Three spin-½ fermions in a box, in one dimension

Three spin-½ fermions (ħ = m = 1) move in the continuum between hard walls at x = ±4. They have the Gaussian repulsion w(r) = 2 exp(−r²). E is the lowest doublet, and E′ the lowest quartet.

Bounds, including those on one-particle levels and Onsager's cost, are rounded outwards (lower ones down, upper ones up). Tabulated gaps come from the printed numbers.

The lowest one-particle levels are:
orbital | free wavenumber | energy | certified at least
1 | (1/8)π | 0.077 | 0.077
2 | (1/4)π | 0.308 | 0.308
3 | (3/8)π | 0.694 | 0.693
4 | (1/2)π | 1.234 | 1.233
5 | (5/8)π | 1.928 | 1.927
Dropping w gives E ≥ 2 × 0.077 + 0.308 = 0.462.

Onsager: w is positive definite, so the three particles with countercharges 0.7, 0.8 and 0.7 at −2.25, 0 and 2.25 have energy ≥ 0, self-terms included. In place of their repulsion, v gains 0.7w(|x + 2.25|) + 0.8w(|x|) + 0.7w(|x − 2.25|), at a cost of ½(3 + 0.7² + 0.8² + 0.7²)w(0) + 1.12w(2.25) + 0.49w(4.5) ≤ 4.635. The new levels give E ≥ 2 × 1.221 + 1.374 − 4.635 = −0.819, worse than dropping w.

A preliminary trial state gives E ≤ 1.21. Bazley's inequality w ≥ P[P(w + c)⁻¹P]⁻¹P − c holds for any projection P and shift c > 0. If P keeps the orbital products with energy under the cutoff 1.21 + 3c, all others stay at or above 1.21, and a finite matrix gives the bound. Projected singly, the pairs in the orbitals (1,1,2), even or odd under exchange, would trade means for harmonic means:
pair | number | ⟨w⟩ | 1/⟨1/(w + 0.2)⟩ − 0.2
(1,1) even | 1 | 0.633 | 0.183
(1,2) odd | 1.5 | 0.442 − 0.369 ≈ 0.073 | 0.025
(1,2) even | 0.5 | 0.442 + 0.369 ≈ 0.811 | 0.287
First order is about 0.462 + 0.633 + 1.5 × 0.073 + 0.5 × 0.811 ≈ 1.610. The cutoff 1.81 keeps eleven doublets and gives 1.016. The best trial state's main configurations in the first eight orbitals have these uncertified weights.
orbitals | energy | in that matrix's lowest state | in the best trial state
(1,1,2) | 2 × 0.077 + 0.308 = 0.462 | 0.8716 | 0.7133
(1,2,3) | 0.077 + 0.308 + 0.693 = 1.078 | 0.0676 | 0.1253
(2,3,3) | 0.308 + 2 × 0.693 = 1.694 | 0.0410 | 0.0658
(1,1,4) | 2 × 0.077 + 1.233 = 1.387 | 0.0198 | 0.0407
(1,3,4) | 0.077 + 0.693 + 1.233 = 2.003 | left out | 0.0175
(1,2,5) | 0.077 + 0.308 + 1.927 = 2.312 | left out | 0.0111
(2,4,4) | 0.308 + 2 × 1.233 = 2.774 | left out | 0.0067
all others | – | under 0.0005 | 0.0196

Rayleigh–Ritz gives upper bounds, and gaps are relative to w's effect, 0.745.
c | cutoff | states | lower | upper | gap | time
0.2 | 1.81 | 11 | 1.01 | 1.34 | 44% | 40 ms
0.7 | 3.31 | 33 | 1.184 | 1.220 | 4.8% | 40 ms
2 | 7.21 | 122 | 1.2062 | 1.2076 | 0.19% | 60 ms
5 | 16.21 | 455 | 1.207112 | 1.207139 | 0.0036% | 0.17 s
10 | 31.21 | 1261 | 1.2071301 | 1.2071307 | 8.1×10⁻⁵% | 1.2 s
So 1.2071301 ≤ E ≤ 1.2071307. Even without w, the enclosures of the orbital energies would leave a gap of 2.6×10⁻⁷. The trial state has ⟨Σw⟩ ≈ 0.440 and largest natural occupations 1.698, 0.993, 0.268, 0.032.

The same method encloses the other state.
state | bound without w | main orbitals and weight | lower | upper | minus E
lowest quartet | 1.078 | (1,2,3), 96% | 1.3631638 | 1.3631650 | [0.1560331, 0.1560349]

Other repulsions give:
w | E | E′ − E
0.2 exp(−r²) | [0.57258, 0.57259] | [0.54129, 0.54131]
0.5 exp(−r²) | [0.72001, 0.72002] | [0.44250, 0.44252]
exp(−r²) | [0.92376, 0.92377] | [0.31281, 0.31283]
3 exp(−r²) | [1.38596, 1.38605] | [0.08165, 0.08175]